When does a Dirac level dive? Critical couplings of the well 1/r^(3/4) in two dimensions

In the continuum in two dimensions (ħ = c = 1, unit mass), the radial Dirac equations are G′ + κG/r = (1 + E − V)F and F′ − κF/r = (1 − E + V)G. Here V = −ζf, with f = 1/r^(3/4). For κ = −1/2, 1/2 and −3/2, bound the ζ at which the lowest level reaches the lower continuum, E = −1. Errors are relative to that ζ.

Bounds are rounded outwards (lower ones down, upper ones up). Errors come from the printed numbers.

At E = −1, eliminating F leaves the form ∫[(G′ + κG/r)²/(ζf) + (2 − ζf)G²] dr, which is positive until the level dives. Completing the square with any y(r) gives ζ ≥ inf L, where L = (2 + y′ − 2κy/r)/((1 + y²)f). Setting the form to zero for a trial G, with averages in G², gives ζ ≤ (1 + √(1 + PK))/P, with P = ⟨f⟩ and K = ⟨(G′/G + κ/r)²/f⟩. From a simple start, and with coefficients from convex optimization, each step adds the term that does best and can be rounded and proved in interval arithmetic, with near ties going to the shorter formula. A few of the others, picked by rank, are compared with it, using unrounded and uncertified optima. The tables give L at a few radii, the lower bound's error, and the time to round and prove it. Errors are measured from the middle of a validated node count's interval.

Take κ = −1/2.
1. With y = 0.8, L = (2 + 0.8/r)/(1.64f) ≥ 1.07, tightest at r ≈ 0.13.
2. Adding ln(1 + 10r) removes 86% of the error. That gain would be 93% as large with 1/(0.2 + r) and 36% with r/(0.02 + r). With y = 0.45 + 0.375 ln(1 + 10r), y′ + y/r = 0.45/r + 0.375(ln(1 + 10r)/r + 10/(1 + 10r)) and L ≥ 1.281, tightest at r ≈ 0.038 and 0.50.
3. Adding 1/(0.01 + r) removes 67% of the error. That gain would be 94% as large with e^(−50r) and 28% with r/(0.25 + r²). With y = 0.45 + 0.354 ln(1 + 10r) − 0.0025/(0.01 + r), y′ + y/r = 0.45/r + 0.354(ln(1 + 10r)/r + 10/(1 + 10r)) − 0.25/(r(1 + 100r)²) and L ≥ 1.303, tightest at r ≈ 0.042 and 0.37.
4. Adding r e^(−2r) removes 66% of the error. That gain would be 92% as large with r/(0.25 + r²) and 7.1% with r/(0.04 + r²). With y = 0.448 + 0.416 ln(1 + 10r) − 0.00247/(0.01 + r) − 0.434r e^(−2r), y′ + y/r = 0.448/r + 0.416(ln(1 + 10r)/r + 10/(1 + 10r)) − 0.247/(r(1 + 100r)²) + 0.868(r − 1)e^(−2r) and L ≥ 1.3103, tightest at r ≈ 0.046, 0.29 and 1.2.
A node count gives 1.31401 < ζ < 1.31402.
step | L(0.003) | L(0.035) | L(0.16) | L(0.49) | L(1) | error | time
1 | 2.10 | 1.23 | 1.08 | 1.30 | 1.71 | 19% | 9 ms
2 | 1.684 | 1.282 | 1.300 | 1.282 | 1.308 | 2.5% | 70 ms
3 | 1.311 | 1.304 | 1.311 | 1.306 | 1.351 | 0.84% | 0.2 s
4 | 1.3136 | 1.3114 | 1.3126 | 1.3123 | 1.3111 | 0.28% | 0.3 s
G = √r e^(−3.2r) has P ≈ 3.64717 and K = ⟨3.2²/f⟩ ≈ 4.09306, so ζ ≤ 1.369 (4.2%). G = √r e^(−3.3√r) has P = 0.165√165 √π ≈ 3.75665 and K = ⟨(1.65/√r)²/f⟩ = 1089√165 √π/6400 ≈ 3.87405, so ζ ≤ 1.3161 (0.16%).

Take κ = 1/2.
1. With y = −0.8, L = (2 + 0.8/r)/(1.64f) ≥ 1.07, tightest at r ≈ 0.13.
2. Adding ln(1 + 100r) removes 91% of the error. That gain would be 85% as large with r/(0.1 + r). With y = −1.9 + 0.513 ln(1 + 100r), y′ − y/r = 1.9/r + 51.3/(1 + 100r) − 0.513 ln(1 + 100r)/r and L ≥ 1.624, tightest at r ≈ 0.039 and 0.50.
3. Adding 1/(0.005 + r) removes 66% of the error. That gain would be 81% as large with r/√(0.0004 + r²). With y = −1.81 + 0.483 ln(1 + 100r) − 0.0074/(0.005 + r), y′ − y/r = 1.81/r + 48.3/(1 + 100r) − 0.483 ln(1 + 100r)/r + 1.48(1 + 400r)/(r(1 + 200r)²) and L ≥ 1.659, tightest at r ≈ 0.010 and 0.32.
A node count gives 1.67714 < ζ < 1.67715.
step | L(0.001) | L(0.02) | L(0.099) | L(0.38) | L(1) | error | time
1 | 2.75 | 1.36 | 1.08 | 1.21 | 1.71 | 36% | 10 ms
2 | 2.413 | 1.640 | 1.640 | 1.630 | 1.674 | 3.2% | 60 ms
3 | 1.830 | 1.660 | 1.669 | 1.662 | 1.773 | 1.1% | 0.2 s
G = r^(3/2) e^(−5.5r) has P ≈ 2.56630 and K = ⟨(2/r − 5.5)²/f⟩ ≈ 5.78951, so ζ ≤ 1.95 (16%). G = r e^(−4.9√r) has P = 2401√5 √π/3200 ≈ 2.97373 and K = ⟨(1.5/r − 2.45/√r)²/f⟩ ≈ 5.07393, so ζ ≤ 1.6852 (0.48%).

Take κ = −3/2.
1. With y = 0.8, L = (2 + 2.4/r)/(1.64f) ≥ 2.45, tightest at r ≈ 0.40.
2. Adding ln(1 + 5r) removes 95% of the error. That gain would be 96% as large with r/(1 + r). With y = 0.39 + 0.343 ln(1 + 5r), y′ + 3y/r = 1.17/r + 0.343(3 ln(1 + 5r)/r + 5/(1 + 5r)) and L ≥ 2.632, tightest at r ≈ 0.16 and 0.70.
3. Adding e^(−20r) removes 55% of the error. That gain would be 94% as large with r/(1 + r²). With y = 0.38 + 0.3483 ln(1 + 5r) − 0.104e^(−20r), y′ + 3y/r = 1.14/r + 0.3483(3 ln(1 + 5r)/r + 5/(1 + 5r)) + 0.104(20 − 3/r)e^(−20r) and L ≥ 2.6368, tightest at r ≈ 0.050, 0.18 and 0.74.
A node count gives 2.64078 < ζ < 2.64079.
step | L(0.05) | L(0.18) | L(0.42) | L(0.86) | L(2) | error | time
1 | 3.22 | 2.58 | 2.45 | 2.61 | 3.28 | 7.2% | 10 ms
2 | 2.7236 | 2.6324 | 2.6359 | 2.6342 | 2.7062 | 0.33% | 70 ms
3 | 2.6369 | 2.6369 | 2.6397 | 2.6377 | 2.7034 | 0.15% | 0.1 s
G = r^(3/2) e^(−3.6r) has P ≈ 1.86750 and K = ⟨3.6²/f⟩ ≈ 8.15082, so ζ ≤ 2.693 (2.0%). G = r^(3/2) e^(−5.2√r) has P = 429√65 √π/3200 ≈ 1.91575 and K = ⟨(2.6/√r)²/f⟩ ≈ 8.09405, so ζ ≤ 2.6428 (0.076%).

The local and trial bounds alone prove that κ = −1/2 dives before κ = 1/2, and prove that κ = 1/2 dives before κ = −3/2.